Truncating the repulsion without losing the lower bound

Example 1: H₆⁻ on a triangular lattice with spacing 1.50 Å (doublet), in 6-311G

H₆⁻, on the sites (0,1), (1,0), (1,1), (1,2), (1,3), (2,1) of a triangular lattice (axes at 60°) with spacing 1.50 Å. Its nuclei are fixed at these points, in Å:
H1 −1.039 −1.473 0
H2 0.378 −1.964 0
H3 0.094 −0.491 0
H4 −0.189 0.982 0
H5 −0.472 2.455 0
H6 1.228 0.491 0
We keep all 7 electrons in 18 localized ROHF/6-311G orbitals of the doublet. Filled in Hartree–Fock: 1 = σ(H1–H2–H3), 2 = σ(H3–H4–H6), 3 = σ(H4–H5). Half filled: 4 = σ*(H1–H2). Empty: 5 = σ*(H1–H3–H6), 6 = σ*(H5–H4–H6). Outer (empty, and beyond the valence shells): 7–8 = s, s′ on H1; 9–10 = s, s′ on H2; 11–12 = s, s′ on H3; 13–14 = s, s′ on H4; 15–16 = s, s′ on H5; 17–18 = s, s′ on H6.

H is the Hamiltonian in these orbitals, defined by its integrals rounded to doubles, and E₀ is its lowest doublet energy, in this finite basis and not the continuum. Energies are in millihartree, measured from the Hartree–Fock energy, rounded to −3.03589 hartree. Hartree–Fock means the solution that our iterations reach, which need not be the lowest. Bounds are proved, rounding errors included, and other numbers are only computed. The bounds are rounded outwards, and the windows between them come from the printed numbers. A solve can stop short of its optimum, usually by under 0.1 millihartree, so two solves of the same program can differ slightly.

A lower bound comes from a semidefinite program that writes H minus the bound as a sum of squares, plus terms that vanish at this electron number and spin. The P, Q and G conditions supply the squares O†O in which O is a sum of terms a_p a_q (P), of terms a†_p a†_q (Q), or of terms a†_p a_q and a constant (G). The T2′ condition supplies (C + u)†(C + u) + (C + v)(C + v)†, whose three-body parts cancel. Here C is a sum of cubic terms a†_p a_q a_r, and u and v are sums of single annihilators. We take the state with S_z = S, and use the terms of T2′ that change S_z by ½. The dual program minimizes the energy over one- and two-electron density matrices that give the vanishing terms a zero mean and no allowed square a negative one. No real state need have these relaxed density matrices.

An upper bound comes from a trial state, for which we try two or more choices of orbitals and starting point, suggested by a rough solve with T2′, and keep the most promising. Apart from the bound, we compute the state's second-order perturbation correction, from a random sample of its terms if there are too many to sum.

A selected-CI trial state of about 400,000 determinants in natural orbitals gives E₀ ≤ −116.7, and second-order perturbation theory would lower its energy by less than 0.01. P, Q and G give E₀ ≥ −140.6, so the window between the bounds is 23.9 wide. Adding T2′ gives E₀ ≥ −118.0, a window of 1.3.

Large calculations often approximate the integrals by a few factors, but simply dropping the rest could move the energy either way. Here is a truncation that can only lower it. As a matrix on the 18·19/2 = 171 pairs of orbitals, (pq|rs) is positive semidefinite, so it is a sum of products L_pq L_rs, with symmetric factors L. Let L̂ = Σ L_pq a†_p a_q, summed over spin. Each factor contributes ½L̂² to H, less a one-electron term that cancels the self-repulsion. We keep every one-electron term. But for all except the first k factors we replace ½L̂² by its tangent ℓL̂ − ½ℓ², which lowers H by the square ½(L̂ − ℓ)². We then bound what is left with P, Q, G and T2′.

With ℓ equal to the trial state's mean of L̂, the loss is, to first order, half the sum of the dropped factors' variances, unless the truncation brings another state down. Any orthogonal mixing of the factors gives the same integrals, so we compare four ways to choose them. For each we show some factors, with their largest elements L_pq in √hartree, and then truncate further and further.

Eigenvectors. Diagonalize the matrix (pq|rs) on ordered pairs, and take the largest eigenvalues first.
factor | largest elements | Σ L_pq² | variance in the trial state
1 | 0.69 at 12,12: outer s′(H3), outer s′(H3); 0.64 at 14,14; 0.63 at 5,5 | 5200 | 59
2 | 0.56 at 16,16: outer s′(H5), outer s′(H5); −0.51 at 10,10; −0.47 at 8,8 | 2200 | 170
3 | 0.57 at 18,18: outer s′(H6), outer s′(H6); −0.54 at 16,16; −0.30 at 8,8 | 1600 | 210
5 | 0.43 at 18,18: outer s′(H6), outer s′(H6); 0.37 at 8,8; −0.34 at 14,14 | 1300 | 220
13 | 0.09 at 11,11: outer s(H3), outer s(H3); 0.07 at 13,13; −0.06 at 1,1 | 110 | 51
15 | 0.10 at 15,3: outer s(H5), σ(H4–H5); −0.08 at 15,15; 0.06 at 3,3 | 82 | 39
27 | 0.06 at 12,12: outer s′(H3), outer s′(H3); 0.04 at 14,14; −0.04 at 11,11 | 24 | 5.9
Keeping the first k:
k | largest error in an integral | half the dropped variance in Hartree–Fock | in the trial state | E₀ ≥ | loss
109 | 2.8×10⁻⁴ | 0.0023 | 0.0023 | −118.0 | within rounding
78 | 0.035 | 0.17 | 0.17 | −118.1 | 0.1
53 | 0.40 | 3.2 | 3.3 | −121.3 | 3.3
39 | 1.4 | 8.6 | 8.7 | −126.7 | 8.7
31 | 2.0 | 20 | 21 | −138.7 | 20.7
18 | 9.8 | 82 | 79 | −197.4 | 79.4

Pivoted Cholesky. Each factor removes the largest remaining diagonal element (pq|pq).
factor | largest elements | Σ L_pq² | variance in the trial state
1 | 1.02 at 10,10: outer s′(H2), outer s′(H2); 0.55 at 4,4; 0.43 at 9,9 | 2800 | 150
2 | 0.99 at 16,16: outer s′(H5), outer s′(H5); 0.55 at 3,3; 0.43 at 6,6 | 2400 | 160
3 | 0.95 at 18,18: outer s′(H6), outer s′(H6); 0.49 at 2,2; 0.35 at 17,17 | 2200 | 180
5 | 0.86 at 14,14: outer s′(H4), outer s′(H4); 0.42 at 6,6; −0.30 at 14,6 | 1700 | 190
6 | 0.83 at 12,12: outer s′(H3), outer s′(H3); 0.40 at 5,5; −0.32 at 12,5 | 1500 | 200
7 | 0.34 at 15,15: outer s(H5), outer s(H5); 0.19 at 3,3; 0.17 at 13,13 | 350 | 63
29 | 0.08 at 11,4: outer s(H3), σ*(H1–H2); 0.04 at 11,9; −0.03 at 13,11 | 29 | 10
Keeping the first k:
k | largest error in an integral | half the dropped variance in Hartree–Fock | in the trial state | E₀ ≥ | loss
109 | 0.0030 | 0.014 | 0.014 | −118.0 | within rounding
78 | 0.13 | 0.43 | 0.44 | −118.4 | 0.4
53 | 0.78 | 5.6 | 5.9 | −123.9 | 5.9
39 | 2.1 | 18 | 18 | −135.7 | 17.7
31 | 3.8 | 39 | 37 | −155.5 | 37.5
18 | 14 | 210 | 190 | −310.1 | 192.1

Fluctuations in Hartree–Fock. Mix the factors so that their covariance matrix in Hartree–Fock is diagonal, and take the largest variance first. To break ties, we first add 10⁻⁴ times their overlap matrix Σ L_pq L′_pq.
factor | largest elements | Σ L_pq² | variance in the trial state
1 | 0.54 at 16,16: outer s′(H5), outer s′(H5); −0.38 at 18,18; −0.32 at 14,14 | 1500 | 230
2 | 0.55 at 18,18: outer s′(H6), outer s′(H6); −0.39 at 8,8; −0.26 at 14,14 | 1400 | 230
3 | 0.53 at 8,8: outer s′(H1), outer s′(H1); −0.34 at 12,12; −0.25 at 16,16 | 1200 | 230
5 | 0.48 at 12,12: outer s′(H3), outer s′(H3); −0.47 at 14,14; 0.32 at 5,5 | 1500 | 200
8 | 0.21 at 1,1: σ(H1–H2–H3), σ(H1–H2–H3); 0.17 at 4,4; −0.16 at 15,15 | 410 | 94
12 | 0.16 at 12,12: outer s′(H3), outer s′(H3); 0.15 at 1,1; 0.15 at 4,4 | 290 | 58
25 | 0.06 at 12,12: outer s′(H3), outer s′(H3); 0.05 at 18,18; 0.05 at 8,8 | 36 | 5.0
Keeping the first k:
k | largest error in an integral | half the dropped variance in Hartree–Fock | in the trial state | E₀ ≥ | loss
109 | 0.0020 | under 0.001 | under 0.001 | −118.0 | within rounding
78 | 0.11 | under 0.001 | 0.050 | −118.0 | within rounding
53 | 31 | 0.0044 | 0.71 | −118.7 | 0.7
39 | 37 | 0.47 | 2.0 | −120.1 | 2.1
31 | 240 | 2.4 | 4.9 | −123.0 | 5.0
18 | 270 | 34 | 41 | −160.7 | 42.7

Fluctuations in the trial state. Do the same with their covariance in the trial state.
factor | largest elements | Σ L_pq² | variance in the trial state
1 | 0.59 at 16,16: outer s′(H5), outer s′(H5); −0.44 at 14,14; 0.30 at 6,3 | 1300 | 240
2 | 0.58 at 18,18: outer s′(H6), outer s′(H6); −0.41 at 12,12; 0.25 at 5,2 | 1300 | 230
3 | 0.70 at 8,8: outer s′(H1), outer s′(H1); −0.31 at 18,18; 0.20 at 8,5 | 1400 | 230
5 | 0.42 at 14,14: outer s′(H4), outer s′(H4); −0.39 at 12,12; 0.37 at 16,16 | 1600 | 200
18 | 0.07 at 17,17: outer s(H6), outer s(H6); 0.07 at 8,8; 0.07 at 18,18 | 71 | 13
31 | 0.05 at 16,16: outer s′(H5), outer s′(H5); 0.04 at 18,18; 0.04 at 6,6 | 19 | 1.4
32 | 0.06 at 8,8: outer s′(H1), outer s′(H1); 0.04 at 9,9; 0.02 at 1,1 | 13 | 1.2
Keeping the first k:
k | largest error in an integral | half the dropped variance in Hartree–Fock | in the trial state | E₀ ≥ | loss
109 | 0.016 | under 0.001 | under 0.001 | −118.0 | within rounding
78 | 2.7 | 0.0022 | 0.0079 | −118.0 | within rounding
53 | 19 | 0.10 | 0.30 | −118.3 | 0.3
39 | 76 | 0.73 | 1.6 | −119.6 | 1.6
31 | 230 | 2.8 | 4.2 | −122.3 | 4.3
18 | 260 | 35 | 40 | −159.3 | 41.3

The point ℓ can matter too. Any other choice adds ½ Σ (⟨L̂⟩ − ℓ)² to the first-order loss. Keeping 39 eigenvectors:
ℓ for each factor | that addition, in the trial state | E₀ ≥ | loss
its mean in the trial state | 0 | −126.7 | 8.7
its mean in Hartree–Fock | 0.031 | −126.8 | 8.8
0 | 2.4 | −129.2 | 11.2

Among these tries, the fewest factors that still beat P, Q and G on the whole H are 31 for eigenvectors, 31 for Hartree–Fock fluctuations, 31 for trial-state fluctuations and 39 for Cholesky factors.

Example 2: the radical HN₂O (SMILES [NH]N=O), in 6-31G

The definitions and methods carry over from above, with every symbol now referring to this example.

The radical HN₂O (SMILES [NH]N=O, with its heavy atoms numbered from the left). Its nuclei are fixed at these points, in Å:
N1 0.229 −1.075 0
N2 −0.291 0.024 0
O 0.107 1.151 0
H −0.426 −1.853 0
We keep 17 electrons in 26 localized ROHF/6-31G orbitals of the doublet, and freeze 6 core electrons. Filled in Hartree–Fock: 1 = sp(N1), 2 = σ(N1–N2), 3 = πz(N1–N2), 4 = σ(N1–H), 5 = σ(N2–O), 6 = π(N2–O), 7 = s(O), 8 = pz(O). Half filled: 9 = π*(N2–O). Empty: 10 = σ*(N1–N2), 11 = πz*(N1–N2–O), 12 = σ*(N1–H), 13 = σ*(N2–O). Outer (empty, and beyond the valence shells): 14–17 = s, px, py, pz on N1; 18–21 = s, px, py, pz on N2; 22–25 = s, px, py, pz on O; 26 = s on H.

Energies are in millihartree, measured from the Hartree–Fock energy, rounded to −184.09367 hartree.

A selected-CI trial state of about 500,000 determinants in localized orbitals gives E₀ ≤ −371.6, and second-order perturbation theory would lower its energy by 8.8. P, Q and G give E₀ ≥ −488.4, so the window between the bounds is 116.8 wide. Adding T2′ gives E₀ ≥ −385.1, a window of 13.5.

Eigenvectors.
factor | largest elements | Σ L_pq² | variance in the trial state
1 | 0.77 at 5,5: σ(N2–O), σ(N2–O); 0.77 at 13,13; 0.74 at 2,2 | 10000 | 140
2 | 0.54 at 7,7: s(O), s(O); −0.46 at 4,4; 0.43 at 8,8 | 3900 | 490
3 | 0.30 at 11,3: πz*(N1–N2–O), πz(N1–N2); 0.30 at 10,2; −0.29 at 9,6 | 2200 | 570
5 | 0.19 at 4,4: σ(N1–H), σ(N1–H); −0.19 at 25,8; 0.17 at 12,12 | 820 | 290
9 | 0.24 at 8,7: pz(O), s(O); 0.18 at 25,22; −0.16 at 17,14 | 510 | 120
43 | 0.06 at 19,3: outer px(N2), πz(N1–N2); 0.06 at 21,6; 0.05 at 21,19 | 72 | 43
48 | 0.07 at 24,8: outer py(O), pz(O); 0.05 at 25,24; 0.05 at 17,1 | 54 | 30
Keeping the first k:
k | largest error in an integral | half the dropped variance in Hartree–Fock | in the trial state | E₀ ≥ | loss
159 | 0.0064 | 0.19 | 0.19 | −385.3 | 0.2
118 | 0.44 | 3.0 | 3.0 | −388.2 | 3.1
84 | 1.9 | 26 | 27 | −412.1 | 27.0
55 | 9.9 | 89 | 91 | −476.9 | 91.8
45 | 17 | 180 | 190 | −573.7 | 188.6
27 | 31 | 640 | 640 | −1042.5 | 657.4

Pivoted Cholesky.
factor | largest elements | Σ L_pq² | variance in the trial state
1 | 0.94 at 5,5: σ(N2–O), σ(N2–O); 0.85 at 13,13; 0.66 at 8,8 | 7400 | 230
2 | 0.83 at 4,4: σ(N1–H), σ(N1–H); 0.73 at 12,12; 0.54 at 26,26 | 4100 | 230
3 | 0.72 at 7,7: s(O), s(O); 0.43 at 24,24; 0.42 at 8,8 | 2200 | 320
5 | 0.58 at 1,1: sp(N1), sp(N1); 0.30 at 15,15; 0.24 at 16,16 | 1100 | 200
25 | 0.19 at 3,2: πz(N1–N2), σ(N1–N2); 0.15 at 11,10; −0.06 at 21,2 | 190 | 44
39 | 0.15 at 11,11: πz*(N1–N2–O), πz*(N1–N2–O); 0.10 at 3,3; −0.08 at 21,3 | 97 | 37
44 | 0.14 at 24,7: outer py(O), s(O); 0.08 at 24,13; 0.07 at 22,7 | 97 | 61
Keeping the first k:
k | largest error in an integral | half the dropped variance in Hartree–Fock | in the trial state | E₀ ≥ | loss
159 | 0.024 | 0.66 | 0.65 | −385.8 | 0.7
118 | 0.49 | 10 | 10 | −395.4 | 10.3
84 | 3.2 | 77 | 76 | −461.8 | 76.7
55 | 12 | 340 | 330 | −722.0 | 336.9
45 | 17 | 550 | 530 | −927.6 | 542.5

Fluctuations in Hartree–Fock.
factor | largest elements | Σ L_pq² | variance in the trial state
1 | 0.52 at 7,7: s(O), s(O); 0.40 at 8,8; −0.38 at 13,5 | 2700 | 680
2 | 0.39 at 1,1: sp(N1), sp(N1); 0.36 at 10,2; 0.35 at 11,3 | 2500 | 600
3 | 0.56 at 10,10: σ*(N1–N2), σ*(N1–N2); 0.53 at 2,2; 0.50 at 13,13 | 3400 | 490
5 | 0.18 at 21,18: outer pz(N2), outer s(N2); −0.14 at 11,2; −0.14 at 11,5 | 390 | 180
6 | 0.20 at 5,5: σ(N2–O), σ(N2–O); −0.15 at 7,7; 0.13 at 22,7 | 430 | 170
27 | 0.07 at 8,5: pz(O), σ(N2–O); 0.07 at 11,9; 0.06 at 10,3 | 120 | 58
39 | 0.09 at 3,2: πz(N1–N2), σ(N1–N2); 0.09 at 11,10; −0.07 at 17,10 | 110 | 33
Keeping the first k:
k | largest error in an integral | half the dropped variance in Hartree–Fock | in the trial state | E₀ ≥ | loss
159 | 1.0 | under 0.001 | 0.15 | −385.3 | 0.2
118 | 12 | 0.053 | 1.3 | −386.5 | 1.4
84 | 31 | 1.3 | 4.2 | −389.8 | 4.7
55 | 310 | 28 | 36 | −422.8 | 37.7
45 | 340 | 85 | 96 | −484.5 | 99.4
27 | 400 | 420 | 440 | −844.6 | 459.5

Fluctuations in the trial state.
factor | largest elements | Σ L_pq² | variance in the trial state
1 | 0.51 at 7,7: s(O), s(O); 0.40 at 8,8; −0.37 at 13,5 | 2600 | 680
2 | 0.37 at 1,1: sp(N1), sp(N1); 0.36 at 10,2; −0.34 at 5,5 | 2400 | 600
3 | 0.58 at 10,10: σ*(N1–N2), σ*(N1–N2); 0.55 at 2,2; 0.48 at 13,13 | 3400 | 490
5 | 0.15 at 21,18: outer pz(N2), outer s(N2); −0.13 at 11,5; −0.11 at 11,2 | 360 | 180
7 | 0.15 at 23,7: outer px(O), s(O); 0.15 at 9,7; −0.13 at 22,9 | 360 | 170
36 | 0.12 at 4,4: σ(N1–H), σ(N1–H); 0.11 at 11,11; 0.11 at 3,3 | 180 | 41
47 | 0.04 at 21,19: outer pz(N2), outer px(N2); −0.04 at 17,16; −0.04 at 3,2 | 46 | 16
Keeping the first k:
k | largest error in an integral | half the dropped variance in Hartree–Fock | in the trial state | E₀ ≥ | loss
159 | 0.30 | 0.013 | 0.031 | −385.1 | within rounding
118 | 3.8 | 0.24 | 0.45 | −385.6 | 0.5
84 | 41 | 1.7 | 3.6 | −389.0 | 3.9
55 | 300 | 29 | 35 | −421.6 | 36.5
45 | 340 | 87 | 95 | −482.3 | 97.2
27 | 400 | 420 | 440 | −834.8 | 449.7

The point ℓ can matter too. Keeping 118 eigenvectors:
ℓ for each factor | that addition, in the trial state | E₀ ≥ | loss
its mean in the trial state | 0 | −388.2 | 3.1
its mean in Hartree–Fock | 0.0035 | −388.2 | 3.1
0 | 0.14 | −388.3 | 3.2

Among these tries, the fewest factors that still beat P, Q and G on the whole H are 45 for Hartree–Fock fluctuations, 45 for trial-state fluctuations, 55 for eigenvectors and 84 for Cholesky factors.